Raising a lower bound with cutting planes, one fixed square at a time: 4 electrons in 4 orbitals of the molecule COC1=NO1

The molecule C₂H₃NO₂ (SMILES COC1=NO1, with its heavy atoms numbered from the left). Bond lengths in Å: N–O5 1.58; C3–O5 1.31. We keep 4 electrons in 4 localized RHF/6-31G orbitals, and freeze the other 34. Filled in the mean field: 1 = σ(C3–O5), 2 = p(N) − p(O5). Empty: 3 = σ*(N–O5), 4 = σ*(C3–O5).

Let a_p and b_p remove an up and a down electron from orbital p, and E_pq = a_p†a_q + b_p†b_q. Then H = Σ h_pq E_pq + ½ Σ (pq|rs) (E_pq E_rs − δ_qr E_ps) is defined by these rounded integrals, with h_pq = h_qp and (pq|rs) = (qp|rs) = (rs|pq). Any others are set to zero. That can drop small repulsion integrals. With that and the rounding, this H is only a model of the active space. Energies are in millihartree.
h11 = −3015, h22 = −2279, h33 = −1637, h44 = −1657, h12 = 121, h13 = 226, h14 = 252, h23 = 231, h24 = −82, h34 = −127
(11|11) = 760, (11|22) = 583, (11|33) = 524, (11|44) = 684, (22|22) = 599, (22|33) = 519, (22|44) = 544, (33|33) = 641, (33|44) = 455, (44|44) = 685
(12|12) = 77, (13|13) = 68, (14|14) = 157, (23|23) = 138, (24|24) = 45, (34|34) = 19
(11|12) = −49, (11|13) = −93, (11|14) = −64, (11|23) = −59, (11|24) = 11, (11|34) = 23, (22|12) = −15, (22|13) = −49, (22|14) = −103, (22|23) = −93, (22|24) = 48, (22|34) = 10, (33|12) = 60, (33|13) = 25, (33|14) = −66, (33|23) = 50, (33|24) = 7, (33|34) = 2, (44|12) = −74, (44|13) = −89, (44|14) = −31, (44|23) = −80, (44|24) = 15, (44|34) = 10
(12|13) = 21, (12|14) = −12, (12|23) = 35, (12|24) = −18, (12|34) = 9, (13|14) = 36, (13|23) = 74, (13|24) = −5, (13|34) = −24, (14|23) = 65, (14|24) = −58, (14|34) = −35, (23|24) = −36, (23|34) = −20

E₀ is the lowest energy of this finite-basis H for N↑ = 2 up and N↓ = 2 down electrons. Write u_p = a_p†a_p and d_p = b_p†b_p for the occupations. ⟨H⟩ is linear in the moments, the expectation values of normal-ordered products, which make up the reduced density matrices (RDMs). As H is real, we can take the state to be real, so that a product and its adjoint have the same moment. We also average every state over exchanging up and down, so that ⟨d1⟩ = ⟨u1⟩ and so on. Minimizing ⟨H⟩ over all values of the moments that meet a chosen set of necessary conditions is a semidefinite program, and gives a lower bound (the variational 2-RDM method, or bootstrap).

The N-representability conditions that we impose are:
- Sum rules: ⟨(N↑ − 2)X⟩ = ⟨(N↓ − 2)X⟩ = 0, where X is 1, a_p†a_q or b_p†b_q.
- The square O†O has ⟨O†O⟩ ≥ 0 for every real combination O of the operators in a chosen basis, so that their moment matrix ⟨A†B⟩ is positive semidefinite. It has a block for each way of changing N↑ and N↓, up to exchanging them: a†a (with b†b and 1), a†b, aa, ba, a†a†, a†b†, a and a†. Complete blocks give the P (pair), Q (hole pair) and G (particle–hole) conditions.

For a cubic operator O, the three-body terms cancel in the anticommutator {O†, O} = O†O + OO†, which we take as its square. So ⟨{O†, O}⟩ ≥ 0 is one more condition on the same moments (Erdahl). Cubic operators in the basis get blocks of their own, with entries ⟨{A†, B}⟩. The blocks are a†aa (with b†ba) and b†aa, which if complete give the T2 condition, and aaa and baa, which give T1.

This H is small enough to diagonalize, so we do that first. To make a trial state, we take the main kets of the exact lowest state, and optimize and round their amplitudes. This trial state, which we don't normalize, gives an upper bound. In its kets, pq creates the singlet pair a_p†b_q† + a_q†b_p†, and pp creates a_p†b_p†.
ψ = 1000|11 22⟩ − 132|11 33⟩ − 58|22 44⟩ + 57|12 33⟩ + 38|11 23⟩ − 33|22 33⟩ − 29|14 23⟩ − 26|12 44⟩ − 24|11 44⟩ − 17|22 34⟩ + 14|33 44⟩ + 12|11 34⟩ − 6|11 24⟩ + 6|14 33⟩ − 5|14 22⟩ − 4|13 24⟩ + 2|13 44⟩
Its energy is U ≈ −7102.473, and its correlation energy, counted from its first ket, is 51. The orbitals hold 1.98, 1.95, 0.06 and 0.01 electrons. By the gap we mean U minus the lower bound, and by a gain or loss a rise or fall of the lower bound. We also use E₀ to judge our progress and decide when to stop.

We start with every linear and quadratic operator in the basis. The bound is then −7104.075.

Instead of enlarging the basis, we now add cutting planes: single conditions ⟨{O†, O}⟩ ≥ 0, in which O has up to 5 terms with fixed coefficients. The most violated cut on a few operators is the lowest eigenvector of their moment matrix at the minimizer. We also try 1 − θ times that matrix plus θ times the trial state's, which favours an O that nearly annihilates ψ. The eigenvectors are scaled and rounded to integers.

If the square averages to −v at the minimizer and to s in ψ, then moving the minimizer a fraction v/(v + s) of the way to ψ satisfies the cut. So its gain has the ceiling gap × v/(v + s). At each step we search the cubic operators for small sets that give a violated cut, and shortlist up to ten by cheap estimates that use ψ. We make their cuts for θ = 0, 0.5, 0.8 and 0.95, and discard any that the minimizer satisfies. We try the rest by solving again, and keep the best. Those that we show or work through are picked afterwards: the winner, and a random sample that favours cuts from the same set. Choices are made before rounding, and ties or very near ties are broken arbitrarily. Gains, losses and computed bounds follow from the rounded gaps, so a very small gain or loss shows as zero. Moments, matrix entries, weights and other diagnostics are each rounded from unrounded values, so they can disagree in the last digits, or show as zero when small. Numbers are computed in floating point unless they are called proved. Proved bounds are rounded outwards, and the windows between them come from the printed numbers, as do percentages. By the minimizer we mean the optimal moments, taken near their analytic centre if they aren't unique.

The dual solution is a certificate: it writes ⟨H⟩ as the bound plus nonnegative terms, such as weighted squares. A term's slack is its value in ψ, so the slacks add up to the gap and show where the bound, or ψ, falls short. In a tight certificate, an operator's square can therefore have a large weight only if the operator nearly annihilates ψ. A certificate's split into squares isn't unique, so squares that we quote in different places can come from different splits.

Step 1. The gap is 1.602. We try 20 cuts, and show 7.
Slack in each block or other part of the certificate, leaving out any that rounds to zero: a†a 1.16, a†b 0.19, ba 0.10, a†b† 0.15.
The minimizer has ⟨a1†a4†a3a2⟩ = 0.0013 (0.0009 in ψ; coefficient 56 in ⟨H⟩, counting every term with this moment). For A = b2†a3a2, B = b1†a3a1 and C = b2†a4a1,
⟨{A†, A}⟩ = ⟨u2⟩ + ⟨u2u3⟩ − ⟨u2d2⟩ − ⟨u2d3⟩ = 0.00324
⟨{A†, B}⟩ = −⟨a1†b2†b1a2⟩ = −0.00402, ⟨{B†, B}⟩ = ⟨u1⟩ + ⟨u1u3⟩ − ⟨u1d1⟩ − ⟨u1d3⟩ = 0.0047
⟨{A†, C}⟩ = ⟨a1†a4†a3a2⟩ = 0.00127, ⟨{B†, C}⟩ = −⟨a1†b4†b3a2⟩ = 0.00066, ⟨{C†, C}⟩ = ⟨u2⟩ + ⟨u1u4⟩ − ⟨u1d2⟩ − ⟨u2d4⟩ = 0.0019
In ψ, these entries are 0.00385; −0.00401, 0.00546; 0.00087, 0.0005, 0.00203.
θ | O | ⟨{O†, O}⟩ | in ψ | ceiling | gain
0 | 4A + 3B − 3C | −0.028 | 0.0029 | 1.45 | 0.051
0.8 | 5A + 4B − 3C | −0.041 | 0.0034 | 1.48 | 0.043
0 | 3 b2†a4a1 − 3 b2†a3a2 − 2 b1†a3a1 − 2 b4†a4a3 | −0.029 | 0.0034 | 1.43 | 0.116
0 | 2 b2†a4a1 − 2 b4†a4a3 − b2†a3a2 | −0.0077 | 0.0021 | 1.26 | 0.137
0.5 | 3 b4a2a1 − 3 b2a3a2 + b2a4a1 | −0.015 | 0.0029 | 1.34 | 0.117
0.8 | 4 b2a4a1 − 4 b2a3a2 − 3 b1a4a2 + 2 b4a2a1 | −0.049 | 0.0053 | 1.45 | 0.094
0.5 | 6 b4a3a2 − 3 b2a4a3 − 2 b4a4a1 + b2a4a2 − b3a4a2 | −0.041 | 0.010 | 1.29 | 0.088
We keep the square of 2 b2†a4a1 − 2 b4†a4a3 − b2†a3a2. Since b2†a4a1 takes an electron from the nearly empty σ*(C3–O5), and its adjoint puts an electron into the nearly full σ(C3–O5), both nearly annihilate ψ, and its square averages to only 0.0020 there.

Step 2. The gap is 1.465. We try 15 cuts, and show 7.
Terms with most slack, taking at most one from each block: the square of u3 + d3 + 0.81 a1†a2 − 1.97 + … with weight 240 has 0.46; the square of a1†b4 − 0.9 a1†b1 − 0.72 a4†b4 + 0.69 a3†b3 + … with weight 113 has 0.17; the square of b2†a4a1 − b4†a4a3 − 0.5 b2†a3a2 with weight 185 has 0.10.
The minimizer has ⟨u3⟩ = 0.0283 (0.0276 in ψ) and ⟨u4⟩ = 0.0076 (0.0072 in ψ). For A = b4a3a1 and B = b4a4a1,
⟨{A†, A}⟩ = 1 − ⟨u1⟩ − ⟨u3⟩ − ⟨u4⟩ + ⟨u1u3⟩ + ⟨u1d4⟩ + ⟨u3d4⟩ = 0.00124
⟨{A†, B}⟩ = −⟨a3†a4⟩ + ⟨u1a3†a4⟩ + ⟨d4a3†a4⟩ = −0.00329, ⟨{B†, B}⟩ = 1 − ⟨u1⟩ − 2⟨u4⟩ + ⟨u1u4⟩ + ⟨u1d4⟩ + ⟨u4d4⟩ = 0.00513
In ψ, these entries are 0.002098; −0.00315, 0.00539.
θ | O | ⟨{O†, O}⟩ | in ψ | ceiling | gain
0 | 2A + B | −0.0031 | 0.0012 | 1.06 | 0.028
0.5 | 3A + 2B | −0.0078 | 0.0026 | 1.10 | 0.032
0.8 | 5A + 3B | −0.022 | 0.0065 | 1.13 | 0.033
0 | 6 b2†a4a2 + 5 b3†a3a2 − 4 b3†a3a1 + 3 b2†a3a1 + 2 b1†a4a2 | −0.10 | 0.040 | 1.05 | 0.093
0.5 | 3 b3†a3a2 − 2 b4†a4a1 + b4†a3a2 | −0.0077 | 0.0011 | 1.28 | 0.081
0.5 | 6 b2a3a1 − 5 b3a4a1 − 4 b3a4a2 + 3 b2a4a2 + 2 b1a3a1 | −0.10 | 0.040 | 1.05 | 0.093
0.95 | 3 b3a4a1 − 2 b4a3a2 + b4a4a1 | −0.0077 | 0.0011 | 1.28 | 0.081
We keep the square of 6 b2†a4a2 + 5 b3†a3a2 − 4 b3†a3a1 + 3 b2†a3a1 + 2 b1†a4a2.

Step 3. The gap is 1.372. We try 21 cuts, and show 5.
The minimizer has ⟨u3d4⟩ = 0.0021 (0.0015 in ψ). For A = b3†a4a1, B = b3†a4a2 and C = b4†a3a2,
⟨{A†, A}⟩ = ⟨u3⟩ + ⟨u1u4⟩ − ⟨u1d3⟩ − ⟨u3d4⟩ = 0.00533
⟨{A†, B}⟩ = ⟨u4a1†a2⟩ − ⟨d3a1†a2⟩ = 0.011304, ⟨{B†, B}⟩ = ⟨u3⟩ + ⟨u2u4⟩ − ⟨u2d3⟩ − ⟨u3d4⟩ = 0.02407
⟨{A†, C}⟩ = 0, ⟨{B†, C}⟩ = −⟨a3†b3†b4a4⟩ = −0.0029, ⟨{C†, C}⟩ = ⟨u4⟩ + ⟨u2u3⟩ − ⟨u2d4⟩ − ⟨u3d4⟩ = 0.0052
In ψ, these entries are 0.00542; 0.01109, 0.02388; 0, −0.00204, 0.0054.
θ | O | ⟨{O†, O}⟩ | in ψ | ceiling | gain
0 | 4A − 2B − C | −0.0057 | 0.0020 | 1.02 | 0.037
0.8 | 10A − 5B − 2C | −0.033 | 0.011 | 1.03 | 0.038
0.95 | 17A − 8B − 3C | −0.086 | 0.029 | 1.03 | 0.037
0 | 10 b4†a4a1 − 3 b4†a3a2 − 2 b3†a4a2 + 2 b3†a4a3 | −0.041 | 0.024 | 0.87 | 0.062
0.95 | 11 b2a3a2 + 8 b3a2a1 + 7 b1a4a3 − 3 b1a3a1 + 2 b3a3a1 | −0.13 | 0.039 | 1.06 | 0.047
We keep the square of 10 b4†a4a1 − 3 b4†a3a2 − 2 b3†a4a2 + 2 b3†a4a3. Since b4†a3a2 takes an electron from the nearly empty σ*(N–O5), and its adjoint takes an electron from the nearly empty σ*(C3–O5), both nearly annihilate ψ, and its square averages to only 0.0054 there.

Step 4. The gap is 1.310. We try 24 cuts, and show 8.
For A = b1†a2a1, B = b4†a4a2 and C = b3†a4a2,
⟨{A†, A}⟩ = ⟨u1⟩ + ⟨u1u2⟩ − ⟨u1d1⟩ − ⟨u1d2⟩ = 0.00077
⟨{A†, B}⟩ = ⟨a1†b4†b1a4⟩ = 0.001493, ⟨{B†, B}⟩ = ⟨u4⟩ + ⟨u2u4⟩ − ⟨u2d4⟩ − ⟨u4d4⟩ = 0.0021
⟨{A†, C}⟩ = ⟨a1†b3†b1a4⟩ = 0.00191, ⟨{B†, C}⟩ = ⟨a3†a4⟩ − ⟨d2a3†a4⟩ − ⟨d4a3†a4⟩ = −0.00054, ⟨{C†, C}⟩ = ⟨u3⟩ + ⟨u2u4⟩ − ⟨u2d3⟩ − ⟨u3d4⟩ = 0.024
In ψ, these entries are 0.0012676; 0.0014565, 0.002098; 0.00201, −0.00016, 0.0239.
θ | O | ⟨{O†, O}⟩ | in ψ | ceiling | gain
0 | 8A − 5B − C | −0.030 | 0.0072 | 1.06 | 0.040
0.5 | 9A − 6B − C | −0.040 | 0.0067 | 1.12 | 0.047
0.8 | 10A − 7B − C | −0.051 | 0.0071 | 1.15 | 0.050
0 | 5 b1†a3a2 + 4 b2†a2a1 + 3 b2†a3a1 + 2 b1†a2a1 + 2 b2†a4a2 | −0.037 | 0.011 | 1.01 | 0.033
0.5 | 6 b2†a4a1 + 5 b3†a4a3 + 4 b1†a2a1 + 2 b1†a4a2 − b3†a4a2 | −0.054 | 0.014 | 1.04 | 0.051
0.95 | 11 b2a3a2 + 8 b3a2a1 + 7 b1a4a3 − 3 b1a3a1 + 2 b3a3a1 | −0.15 | 0.039 | 1.04 | 0.048
0.8 | 11 b3a3a2 + 6 b3a3a1 + 3 b3a2a1 − 2 b4a4a1 | −0.069 | 0.0030 | 1.26 | 0.062
0 | 5 b1a4a1 + 4 b2a4a3 − 3 b2a4a2 − 2 b2a3a1 + 2 b1a4a3 | −0.037 | 0.011 | 1.01 | 0.033
We keep the square of 11 b3a3a2 + 6 b3a3a1 + 3 b3a2a1 − 2 b4a4a1.

Step 5. The gap is 1.248. We try 15 cuts, and show 7.
The minimizer has ⟨a1†b1†b2a2⟩ = 0.0064 (0.0051 in ψ; coefficient 154 in ⟨H⟩). For A = b2†a4a1, B = b1†a2a1, C = b1†a4a2 and D = b2†a3a2,
⟨{A†, A}⟩ = ⟨u2⟩ + ⟨u1u4⟩ − ⟨u1d2⟩ − ⟨u2d4⟩ = 0.00201
⟨{A†, B}⟩ = −⟨a1†b4†b2a2⟩ = 0.00014, ⟨{B†, B}⟩ = ⟨u1⟩ + ⟨u1u2⟩ − ⟨u1d1⟩ − ⟨u1d2⟩ = 0.0009
⟨{A†, C}⟩ = −⟨a1†b1†b2a2⟩ = −0.0064, ⟨{B†, C}⟩ = ⟨d1a1†a4⟩ − ⟨u2a1†a4⟩ = −0.0022, ⟨{C†, C}⟩ = ⟨u1⟩ − ⟨u1d2⟩ − ⟨u1d4⟩ + ⟨u2u4⟩ = 0.0222
⟨{A†, D}⟩ = ⟨a1†a4†a3a2⟩ = 0.00103, ⟨{B†, D}⟩ = ⟨a1†b2†b1a3⟩ = 0.0001, ⟨{C†, D}⟩ = −⟨a1†b3†b4a2⟩ = 0.0025, ⟨{D†, D}⟩ = ⟨u2⟩ + ⟨u2u3⟩ − ⟨u2d2⟩ − ⟨u2d3⟩ = 0.0037
In ψ, these entries are 0.00203; 0.0003, 0.0013; −0.00515, −0.0020, 0.0218; 0.00087, −0.0001, 0.0020, 0.0038.
θ | O | ⟨{O†, O}⟩ | in ψ | ceiling | gain
0 | 5A + 2B + 2C − 2D | −0.027 | 0.013 | 0.84 | 0.078
0.5 | 3A + B + C − D | −0.0085 | 0.0031 | 0.91 | 0.077
0.8 | 7A − 3D + 2B + 2C | −0.043 | 0.015 | 0.93 | 0.079
0 | 4 b2†a4a1 + 3 b1†a4a1 | −0.0093 | 0.0061 | 0.75 | 0.036
0 | 6 b2†a4a1 − 3 b2†a3a2 + 2 b1†a4a2 | −0.027 | 0.017 | 0.77 | 0.055
0 | 6 b2a3a2 − 3 b2a4a1 − 2 b1a3a1 | −0.027 | 0.017 | 0.77 | 0.055
0.8 | 7 b2a3a2 − 3 b2a4a1 − 2 b1a3a1 + 2 b1a4a3 | −0.043 | 0.015 | 0.93 | 0.079
We keep the square of 7 b2†a4a1 − 3 b2†a3a2 + 2 b1†a2a1 + 2 b1†a4a2.

Step 6. The gap is 1.169. We try 18 cuts, and show 7.
Slack by part: a†a 0.77, a†b 0.12, ba 0.02, a†b† 0.05, cuts 0.21.
The minimizer has ⟨u3d4⟩ = 0.0022 (0.0015 in ψ) and ⟨u3d3⟩ = 0.0253 (0.0244 in ψ). For A = b3†a4a3, B = b3†a4a1, C = b4†a4a2, D = b4†a4a3 and F = b2†a3a1,
⟨{A†, A}⟩ = ⟨u3⟩ + ⟨u3u4⟩ − ⟨u3d3⟩ − ⟨u3d4⟩ = 0.00215
⟨{A†, B}⟩ = ⟨u4a1†a3⟩ − ⟨d3a1†a3⟩ = 0.00206, ⟨{B†, B}⟩ = ⟨u3⟩ + ⟨u1u4⟩ − ⟨u1d3⟩ − ⟨u3d4⟩ = 0.00567
⟨{A†, C}⟩ = −⟨a2†b3†b4a3⟩ = −0.00097, ⟨{B†, C}⟩ = −⟨a1†b4†b3a2⟩ = 0.00052, ⟨{C†, C}⟩ = ⟨u4⟩ + ⟨u2u4⟩ − ⟨u2d4⟩ − ⟨u4d4⟩ = 0.0022
⟨{A†, D}⟩ = ⟨a3†a4⟩ − ⟨d3a3†a4⟩ − ⟨d4a3†a4⟩ = 0.00003, ⟨{B†, D}⟩ = −⟨a1†b4†b3a3⟩ = −0.00095, ⟨{C†, D}⟩ = ⟨u4a2†a3⟩ − ⟨d4a2†a3⟩ = 0.00025, ⟨{D†, D}⟩ = ⟨u4⟩ + ⟨u3u4⟩ − ⟨u3d4⟩ − ⟨u4d4⟩ = 0.00116
⟨{A†, F}⟩ = ⟨a1†b3†b2a4⟩ = 0.00445, ⟨{B†, F}⟩ = −⟨a2†b4†b3a3⟩ = −0.0017, ⟨{C†, F}⟩ = 0, ⟨{D†, F}⟩ = ⟨a1†b4†b2a4⟩ = −0.0007, ⟨{F†, F}⟩ = ⟨u2⟩ + ⟨u1u3⟩ − ⟨u1d2⟩ − ⟨u2d3⟩ = 0.0209
In ψ, these entries are 0.002601; 0.001897, 0.005423; −0.000495, 0.000508, 0.0021; −0.000208, −0.00063, 0.000027, 0.0013; 0.004396, −0.00119, 0, −0.00067, 0.02051.
θ | O | ⟨{O†, O}⟩ | in ψ | ceiling | gain
0 | 4A − 2B + 2C − 2D − F | −0.017 | 0.011 | 0.71 | 0.030
0.8 | 4A − 2B + 2C − F − D | −0.014 | 0.0090 | 0.71 | 0.025
0.95 | 6 b2†a2a1 − 6 b2†a3a2 + 4 b1†a2a1 − 4 b3†a4a1 − 3 b1†a3a1 | −0.063 | 0.014 | 0.96 | 0.045
0.5 | 5 b1†a2a1 − 4 b3†a4a1 + 3 b2†a2a1 + 3 b3†a4a3 − 2 b4†a4a3 | −0.034 | 0.010 | 0.90 | 0.050
0.5 | 4 b2†a3a2 + 3 b3†a4a3 − 2 b2†a2a1 + b1†a3a1 | −0.015 | 0.0047 | 0.89 | 0.019
0.95 | 6 b1a4a3 − 5 b3a3a2 + 4 b3a2a1 + 4 b2a4a3 − 2 b4a2a1 | −0.052 | 0.015 | 0.91 | 0.047
0.8 | 4 b2a4a1 − 4 b2a4a3 + 3 b3a3a2 − 3 b1a4a3 − 2 b1a4a2 | −0.030 | 0.0072 | 0.94 | 0.046
We keep the square of 5 b1†a2a1 − 4 b3†a4a1 + 3 b2†a2a1 + 3 b3†a4a3 − 2 b4†a4a3.

Step 7. The gap is 1.119. We try 20 cuts, and show 6.
The minimizer has ⟨u3d3⟩ = 0.0252 (0.0244 in ψ) and ⟨d2a3†a4⟩ = 0.0013 (0.0008 in ψ; coefficient 40 in ⟨H⟩). For A = b3†a3a2 and B = b4†a3a2,
⟨{A†, A}⟩ = ⟨u3⟩ + ⟨u2u3⟩ − ⟨u2d3⟩ − ⟨u3d3⟩ = 0.00011
⟨{A†, B}⟩ = ⟨a3†a4⟩ − ⟨d2a3†a4⟩ − ⟨d3a3†a4⟩ = −0.00152, ⟨{B†, B}⟩ = ⟨u4⟩ + ⟨u2u3⟩ − ⟨u2d4⟩ − ⟨u3d4⟩ = 0.0052
In ψ, these entries are 0.00045; −0.00114, 0.0054.
θ | O | ⟨{O†, O}⟩ | in ψ | ceiling | gain
0 | 3A + B | −0.0029 | 0.0026 | 0.59 | 0.030
0.5 | 4A + B | −0.0052 | 0.0035 | 0.67 | 0.037
0.8 | 7 b3†a3a2 − 3 b2†a2a1 + 2 b1†a2a1 + 2 b2†a3a2 | −0.031 | 0.0042 | 0.99 | 0.053
0.5 | 7 b1†a3a1 + 6 b4†a4a1 − 3 b2†a3a1 + 2 b1†a4a2 − 2 b2†a2a1 | −0.070 | 0.0088 | 0.99 | 0.083
0.8 | 7 b3a4a1 − 3 b2a4a3 + 2 b2a4a1 + 2 b1a4a3 | −0.031 | 0.0042 | 0.99 | 0.053
0.8 | 4 b3a4a1 + b4a4a1 | −0.0052 | 0.0035 | 0.67 | 0.037
We keep the square of 7 b1†a3a1 + 6 b4†a4a1 − 3 b2†a3a1 + 2 b1†a4a2 − 2 b2†a2a1.

Step 8. The gap is 1.036. We try 19 cuts, and show 4.
Terms with most slack: the square of a2†a3 + b2†b3 + 0.78 a1†a4 − 0.99 + … with weight 120 has 0.24; the square of b2†a4a2 + 0.83 b3†a3a2 − 0.67 b3†a3a1 + 0.5 b2†a3a1 + … with weight 60 has 0.07; the square of b2†a4a1 − 0.43 b2†a3a2 + 0.29 b1†a2a1 + 0.29 b1†a4a2 with weight 211 has 0.07.
The minimizer has ⟨u3⟩ = 0.0281 (0.0276 in ψ) and ⟨a2†a4⟩ = −0.0061 (−0.0050 in ψ; coefficient −328 in ⟨H⟩). For A = b3a4a1, B = b3a2a1 and C = b4a4a1,
⟨{A†, A}⟩ = 1 − ⟨u1⟩ − ⟨u3⟩ − ⟨u4⟩ + ⟨u1u4⟩ + ⟨u1d3⟩ + ⟨u3d4⟩ = 0.00021
⟨{A†, B}⟩ = −⟨a2†a4⟩ + ⟨u1a2†a4⟩ + ⟨d3a2†a4⟩ = 0.0011, ⟨{B†, B}⟩ = 1 − ⟨u1⟩ − ⟨u2⟩ − ⟨u3⟩ + ⟨u1u2⟩ + ⟨u1d3⟩ + ⟨u2d3⟩ = 0.002
⟨{A†, C}⟩ = −⟨a3†a4⟩ + ⟨d1a3†a4⟩ + ⟨d4a3†a4⟩ = −0.0015, ⟨{B†, C}⟩ = ⟨a2†b3†b4a4⟩ = −0.0008, ⟨{C†, C}⟩ = 1 − ⟨u1⟩ − 2⟨u4⟩ + ⟨u1u4⟩ + ⟨u1d4⟩ + ⟨u4d4⟩ = 0.005
In ψ, these entries are 0.00045; 0.0005, 0.0026; −0.00114, −0.0010, 0.0054.
θ | O | ⟨{O†, O}⟩ | in ψ | ceiling | gain
0 | 4A − B + C | −0.0088 | 0.0041 | 0.71 | 0.054
0.8 | 5A − B + C | −0.012 | 0.0049 | 0.74 | 0.056
0.95 | 30 b2†a4a1 + 21 b1†a4a1 − 18 b2†a3a2 − 5 b2†a2a1 − b3†a2a1 | −0.80 | 0.072 | 0.95 | 0.093
0.95 | 5 b3†a3a2 − b3†a4a3 + b4†a3a2 | −0.012 | 0.0049 | 0.74 | 0.056
We keep the square of 30 b2†a4a1 + 21 b1†a4a1 − 18 b2†a3a2 − 5 b2†a2a1 − b3†a2a1. To see why b2†a3a2 and b3†a2a1 go together, note that b2†a3a2|12 33⟩ = −b3†a2a1|11 22⟩. These kets have amplitudes 57 and 1000 in ψ, so they cancel in b2†a3a2 + 0.057 b3†a2a1. Its square averages to 0.00068 in ψ, against 0.0038 for b2†a3a2 alone.

Step 9. The gap is 0.943. We try 22 cuts, and show 4.
The minimizer has ⟨u3d3⟩ = 0.0250 (0.0244 in ψ) and ⟨a1†b3†b1a3⟩ = −0.0006 (−0.0002 in ψ; coefficient 136 in ⟨H⟩). For A = b3†a3a2, B = b1†a2a1 and C = b3†a4a1,
⟨{A†, A}⟩ = ⟨u3⟩ + ⟨u2u3⟩ − ⟨u2d3⟩ − ⟨u3d3⟩ = 0.00041
⟨{A†, B}⟩ = ⟨a1†b3†b1a3⟩ = −0.0006014, ⟨{B†, B}⟩ = ⟨u1⟩ + ⟨u1u2⟩ − ⟨u1d1⟩ − ⟨u1d2⟩ = 0.001156
⟨{A†, C}⟩ = ⟨a1†a4†a3a2⟩ = 0.001054, ⟨{B†, C}⟩ = −⟨a1†b4†b2a3⟩ = 0.001641, ⟨{C†, C}⟩ = ⟨u3⟩ + ⟨u1u4⟩ − ⟨u1d3⟩ − ⟨u3d4⟩ = 0.00534
In ψ, these entries are 0.000452; −0.00019, 0.00127; 0.000866, 0.00137, 0.00542.
θ | O | ⟨{O†, O}⟩ | in ψ | ceiling | gain
0 | 3A + 2B − C | −0.0065 | 0.0016 | 0.76 | 0.017
0.95 | 6A + 3B − 2C | −0.020 | 0.0053 | 0.75 | 0.018
0.95 | 12 b3†a3a2 + 6 b1†a4a1 + 6 b3†a3a1 − 5 b1†a3a1 − 4 b1†a4a2 | −0.11 | 0.017 | 0.82 | 0.066
0.8 | 20 b2†a3a2 + 10 b2†a3a1 + 5 b2†a4a2 + 2 b3†a4a2 | −0.13 | 0.040 | 0.72 | 0.030
We keep the square of 12 b3†a3a2 + 6 b1†a4a1 + 6 b3†a3a1 − 5 b1†a3a1 − 4 b1†a4a2.

Step 10. The gap is 0.877. We try 14 cuts, and show 7.
Slack by part: a†a 0.49, a†b 0.07, ba 0.02, a†a† 0.01, a†b† 0.03, cuts 0.26.
The minimizer has ⟨a2†a4⟩ = −0.0033 (−0.0050 in ψ; coefficient −328 in ⟨H⟩) and ⟨d2a3†a4⟩ = 0.0012 (0.0008 in ψ; coefficient 40 in ⟨H⟩). For A = b2†a3a2, B = b2†a3a1, C = b2†a4a2, D = b4†a4a2 and F = b3†a4a2,
⟨{A†, A}⟩ = ⟨u2⟩ + ⟨u2u3⟩ − ⟨u2d2⟩ − ⟨u2d3⟩ = 0.003626
⟨{A†, B}⟩ = ⟨u3a1†a2⟩ − ⟨d2a1†a2⟩ = −0.00855, ⟨{B†, B}⟩ = ⟨u2⟩ + ⟨u1u3⟩ − ⟨u1d2⟩ − ⟨u2d3⟩ = 0.02053
⟨{A†, C}⟩ = ⟨u2a3†a4⟩ − ⟨d2a3†a4⟩ = 0.001927, ⟨{B†, C}⟩ = ⟨a1†a3†a4a2⟩ = −0.00689, ⟨{C†, C}⟩ = ⟨u2⟩ + ⟨u2u4⟩ − ⟨u2d2⟩ − ⟨u2d4⟩ = 0.0067
⟨{A†, D}⟩ = −⟨a2†b4†b3a4⟩ = 0.00033, ⟨{B†, D}⟩ = 0, ⟨{C†, D}⟩ = ⟨a2†a4⟩ − ⟨d2a2†a4⟩ − ⟨d4a2†a4⟩ = 0.0010, ⟨{D†, D}⟩ = ⟨u4⟩ + ⟨u2u4⟩ − ⟨u2d4⟩ − ⟨u4d4⟩ = 0.0021
⟨{A†, F}⟩ = −⟨a2†b4†b3a3⟩ = −0.00092, ⟨{B†, F}⟩ = 0, ⟨{C†, F}⟩ = ⟨a2†a3⟩ − ⟨d2a2†a3⟩ − ⟨d4a2†a3⟩ = −0.0056, ⟨{D†, F}⟩ = ⟨a3†a4⟩ − ⟨d2a3†a4⟩ − ⟨d4a3†a4⟩ = −0.00045, ⟨{F†, F}⟩ = ⟨u3⟩ + ⟨u2u4⟩ − ⟨u2d3⟩ − ⟨u3d4⟩ = 0.0237
In ψ, these entries are 0.003849; −0.008565, 0.020514; 0.00222, −0.006363, 0.0068; 0.00003, 0, 0.0009, 0.0021; −0.00119, 0, −0.00514, −0.00016, 0.0239.
θ | O | ⟨{O†, O}⟩ | in ψ | ceiling | gain
0 | 7A + 4B + 3C − 2D + F | −0.031 | 0.013 | 0.62 | 0.031
0.5 | 10A + 5B + 3C − 2D + F | −0.053 | 0.011 | 0.73 | 0.033
0.8 | 20A + 10B + 5C − 3D + 2F | −0.19 | 0.031 | 0.75 | 0.032
0.95 | 22A + 11B + 5C + 2F − 2D | −0.20 | 0.035 | 0.75 | 0.029
0 | 10 b2†a3a2 + 5 b2†a3a1 + 3 b2†a4a2 + b3†a4a2 | −0.038 | 0.014 | 0.64 | 0.027
0 | 7 b2a4a1 − 4 b2a4a2 − 3 b2a3a1 + 2 b4a3a1 − b3a3a1 | −0.031 | 0.013 | 0.62 | 0.031
0.95 | 19 b2a4a1 − 9 b2a4a2 − 4 b2a3a1 − 2 b3a3a1 | −0.11 | 0.033 | 0.67 | 0.022
We keep the square of 10 b2†a3a2 + 5 b2†a3a1 + 3 b2†a4a2 − 2 b4†a4a2 + b3†a4a2.

Step 11. The gap is 0.844. We try 23 cuts, and show 7.
The minimizer has ⟨d2a2†a3⟩ = 0.0386 (0.0369 in ψ; coefficient −372 in ⟨H⟩) and ⟨u4⟩ = 0.0076 (0.0072 in ψ). For A = b1a4a1, B = b2a4a2, C = b3a4a2, D = b2a3a1 and F = b1a3a2,
⟨{A†, A}⟩ = 1 − 2⟨u1⟩ − ⟨u4⟩ + ⟨u1u4⟩ + ⟨u1d1⟩ + ⟨u1d4⟩ = 0.002100
⟨{A†, B}⟩ = ⟨a1†b1†b2a2⟩ = 0.005356, ⟨{B†, B}⟩ = 1 − 2⟨u2⟩ − ⟨u4⟩ + ⟨u2u4⟩ + ⟨u2d2⟩ + ⟨u2d4⟩ = 0.02057
⟨{A†, C}⟩ = ⟨a1†b1†b3a2⟩ = 0.00113, ⟨{B†, C}⟩ = −⟨a2†a3⟩ + ⟨d2a2†a3⟩ + ⟨d4a2†a3⟩ = 0.00556, ⟨{C†, C}⟩ = 1 − ⟨u2⟩ − ⟨u3⟩ − ⟨u4⟩ + ⟨u2u4⟩ + ⟨u2d3⟩ + ⟨u3d4⟩ = 0.0035
⟨{A†, D}⟩ = ⟨a1†b4†b3a2⟩ = −0.00020, ⟨{B†, D}⟩ = ⟨a1†a3†a4a2⟩ = −0.00689, ⟨{C†, D}⟩ = 0, ⟨{D†, D}⟩ = 1 − ⟨u1⟩ − ⟨u2⟩ − ⟨u3⟩ + ⟨u1u3⟩ + ⟨u1d2⟩ + ⟨u2d3⟩ = 0.0068
⟨{A†, F}⟩ = ⟨a1†a4†a3a2⟩ = 0.00094, ⟨{B†, F}⟩ = ⟨a1†b3†b4a2⟩ = −0.00266, ⟨{C†, F}⟩ = ⟨a1†b3†b4a3⟩ = −0.00012, ⟨{D†, F}⟩ = ⟨a1†b2†b1a2⟩ = 0.0038, ⟨{F†, F}⟩ = 1 − ⟨u1⟩ − ⟨u2⟩ − ⟨u3⟩ + ⟨u1d2⟩ + ⟨u1d3⟩ + ⟨u2u3⟩ = 0.00375
In ψ, these entries are 0.002057; 0.005147, 0.02051; 0.00111, 0.00514, 0.00343; −0.00051, −0.00636, 0, 0.0068; 0.000866, −0.00197, −0.00012, 0.0040, 0.00382.
θ | O | ⟨{O†, O}⟩ | in ψ | ceiling | gain
0 | 11A − 6B + 5C − 4D − 3F | −0.068 | 0.062 | 0.44 | 0.023
0.5 | 9A − 4B + 3C − 2D − 2F | −0.033 | 0.021 | 0.52 | 0.017
0.8 | 10A − 4B − 3F + 3C − D | −0.029 | 0.024 | 0.46 | 0.010
0.95 | 12A − 5F − 4B + 2C | −0.026 | 0.030 | 0.39 | 0.006
0.5 | 9 b4†a4a2 + 6 b3†a4a3 − 5 b3†a3a1 − 5 b4†a3a2 − 3 b3†a4a2 | −0.073 | 0.029 | 0.60 | 0.024
0 | 5 b4a3a1 − 4 b3a2a1 + 3 b4a4a1 − 3 b3a4a2 − 2 b3a3a1 | −0.027 | 0.012 | 0.58 | 0.023
0 | 5 b1a4a1 − 3 b2a3a1 − 3 b2a4a2 + 3 b3a4a2 | −0.014 | 0.015 | 0.41 | 0.018
We keep the square of 9 b4†a4a2 + 6 b3†a4a3 − 5 b3†a3a1 − 5 b4†a3a2 − 3 b3†a4a2.

Steps 12 to 21, showing only what we keep:
step | gap | θ | O | ⟨{O†, O}⟩ | in ψ | ceiling | gain
12 | 0.820 | 0.95 | 13 b1†a3a1 + 9 b1†a4a1 − 6 b2†a3a1 − 5 b1†a2a1 − 2 b4†a3a1 | −0.13 | 0.035 | 0.65 | 0.025
13 | 0.795 | 0.5 | 5 b1†a3a2 + 5 b2†a2a1 + 4 b2†a3a1 + 4 b2†a4a1 − 3 b3†a4a3 | −0.035 | 0.016 | 0.55 | 0.011
14 | 0.784 | 0.5 | 11 b1†a4a1 − 8 b4†a4a1 − 5 b1†a4a2 − 2 b2†a3a1 − 2 b2†a4a2 | −0.039 | 0.022 | 0.50 | 0.013
15 | 0.771 | 0.5 | 6 b1†a2a1 + 6 b3†a3a2 − 4 b3†a4a1 + 3 b1†a3a2 + 3 b3†a4a3 | −0.038 | 0.0039 | 0.70 | 0.008
16 | 0.763 | 0 | 15 b4†a3a2 + 13 b3†a3a1 − 8 b1†a3a1 + 7 b4†a3a1 + 5 b3†a4a2 | −0.11 | 0.13 | 0.35 | 0.008
17 | 0.755 | 0 | 8 b1†a4a1 + 7 b3†a3a1 − 6 b2†a4a2 − 5 b1†a4a2 − 5 b2†a3a1 | −0.053 | 0.054 | 0.37 | 0.010
18 | 0.745 | 0 | 4 b1†a3a2 + 2 b1†a3a1 − 2 b3†a3a2 − b2†a3a2 − b3†a3a1 | −0.0052 | 0.0010 | 0.62 | 0.013
19 | 0.732 | 0.8 | 9 b1†a2a1 − 6 b4†a4a2 − 2 b3†a4a1 | −0.012 | 0.0053 | 0.51 | 0.009
20 | 0.723 | 0.5 | 10 b2†a2a1 + 7 b3†a3a1 − 5 b2†a3a2 − 3 b1†a3a1 + 2 b4†a3a2 | −0.049 | 0.012 | 0.58 | 0.011
21 | 0.712 | 0.5 | 40 b2†a4a2 + 26 b2†a3a1 + 13 b1†a4a2 + 2 b2†a4a3 − 2 b3†a2a1 | −0.68 | 0.42 | 0.44 | 0.024

With 21 cuts, the bound is −7103.161 and the gap is 0.688. We stop here to keep the program small. These are the cuts' weights in the final certificate, and what each is now worth:
step | gain when added | weight now | loss if removed now
1 | 0.137 | 0 | 0.000
2 | 0.093 | 0 | 0.000
3 | 0.062 | 0 | 0.000
4 | 0.062 | 2.5 | 0.110
5 | 0.079 | 1.7 | 0.026
6 | 0.050 | 4.1 | 0.085
7 | 0.083 | 1.5 | 0.040
8 | 0.093 | 0.30 | 0.141
9 | 0.066 | 0.28 | 0.002
10 | 0.033 | 1.0 | 0.015
11 | 0.024 | 0.51 | 0.018
12 | 0.025 | 0.23 | 0.004
13 | 0.011 | 0.057 | 0.000
14 | 0.013 | 1.0 | 0.020
15 | 0.008 | 0.74 | 0.013
16 | 0.008 | 0.16 | 0.008
17 | 0.010 | 0.26 | 0.002
18 | 0.013 | 11 | 0.028
19 | 0.009 | 2.9 | 0.030
20 | 0.011 | 0.22 | 0.003
21 | 0.024 | 0.073 | 0.024
Putting the cuts' terms into the basis instead (26 more operators), so that the solver can choose the coefficients, leaves a gap of 0.258.

Completing every cubic block would leave a gap of 0.032.

The sum-of-squares certificate for the conditions that we chose, rounded to rational numbers and verified in exact arithmetic, proves E₀ ≥ −7103.162.

With the trial state, we have proved −7103.162 ≤ E₀ ≤ −7102.473, a window of 0.689, or 1.4% of ψ's correlation energy. Our earlier diagonalization gave E₀ ≈ −7102.498, so the lower bound is off by 0.664 and the upper by 0.025.